C–D stretches of 1,3-diselenetane, deuterated, with 3 quanta

In 1,3-diselenetane (SMILES C1[Se]C[Se]1), take 2 C–D bonds that share their C atom (with D in place of H), namely those of one CD₂ group, and no other motion. With Δrᵢ a bond's extension and Morse parameters a = 1.97 Å⁻¹, let xᵢ = aᵢΔrᵢ ∈ ℝ, pᵢ = −i∂/∂xᵢ and yᵢ = 1 − exp(−xᵢ). Masses, angles and B3LYP/def2-SVP force constants, rounded, give in cm⁻¹

H = 37.9(p₁² + p₂²) − 3.86p₁p₂ + 34900(y₁² + y₂²) + 380y₁y₂.

With eigenvalues E₀ ≤ E₁ ≤ … counted by multiplicity, enclose the cluster E₆ to E₉, in which the bonds share 3 quanta. All claims are about this model, not about experiment.

Bounds, including derived ones and the highest Ritz value, are rounded outwards (lower ones down, upper ones up), and the fraction paid for each cross term is rounded up. Percentages come from the printed numbers.

Uncoupled, the Morse levels are 2300.183(v + ½) − 37.9(v + ½)². In products of those states the cluster's diagonal energies are 8727.7 for |30⟩, |03⟩; 8880.1 for |21⟩, |12⟩. Moving one quantum gives elements such as ⟨30|H|21⟩ = −81.6 and ⟨21|H|12⟩ = −94.4; for harmonic bonds 1 and 2 with a single quantum it would be −1.93·30.35 + 190/30.35 = −52.3, where 30.35 is √(34900/37.9). The eigenvalues of this block are the usual local-mode estimate, and are not bounds.

To count levels, pay for each cross term out of its two squares (2|ab| ≤ a² + b²). That leaves 0.949 of the pᵢ² terms and 0.994 of the yᵢ² terms, so H is at least a sum of Morse oscillators with levels 2234.028(v + ½) − 35.9671(v + ½)². It gives E₆ ≥ 8486.5, which is 177 too low. But it has just 10 states with at most 3 quanta, and the lowest of the others, |04⟩, proves E₁₀ ≥ 10432.8.

That is 1434 above the highest Ritz value in those 10 products, 8999.06, so Temple's inequality, with that Ritz vector's variance, gives E₉ ≥ 8984.70. For the other levels it would divide by spacings inside the cluster. Lehmann's method needs only the outer gap: if (H − λ)(H − 10432.8) is negative on a j-dimensional space, then E_(10−j) > λ. The table gives the distance between Lehmann's and Ritz's bounds before rounding (but with their floating-point margins), for three levels and for the widest in the cluster, which is also given relative to the cluster's spread of 330.

quanta in the basis | functions | E₀ | E₆ | E₉ | widest | widest/spread | time
≤ 3 | 10 | 0.0017 | 10 | 14 | 14 | 4.2% | 20 ms
≤ 5 | 21 | 1.4×10⁻⁵ | 1.8 | 0.62 | 1.8 | 0.55% | 20 ms
≤ 7 | 36 | 3.4×10⁻⁷ | 0.012 | 0.015 | 0.017 | 0.0052% | 30 ms
≤ 9 | 55 | 1.4×10⁻⁷ | 0.00032 | 0.00034 | 0.00044 | 0.00013% | 40 ms

The best enclosures are 2280.44107 ≤ E₀ ≤ 2280.44108 and the following. The last column is the Ritz state's weight on products with all quanta in one bond, uncertified.

level | enclosure | block's eigenvalue | which is | weight
E₆ | [8663.92900, 8663.92933] | 8667.42 | too high | 0.66
E₇ | [8701.20651, 8701.20693] | 8704.74 | too high | 0.92
E₈ | [8842.24859, 8842.24905] | 8845.97 | too high | 0.34
E₉ | [8994.15400, 8994.15436] | 8997.53 | too high | 0.08

The same calculation encloses the lower clusters. The lowest 2 levels of a cluster span [99.545, 99.546] with 1 quantum, [68.776, 68.777] with 2 and [37.277, 37.278] with 3. So for these C–D bonds the span provably shrinks from 1 to 3 quanta.

Gaps and ratios use the printed bounds unless stated. Intermediate decimals and uncertified values are each rounded from full precision.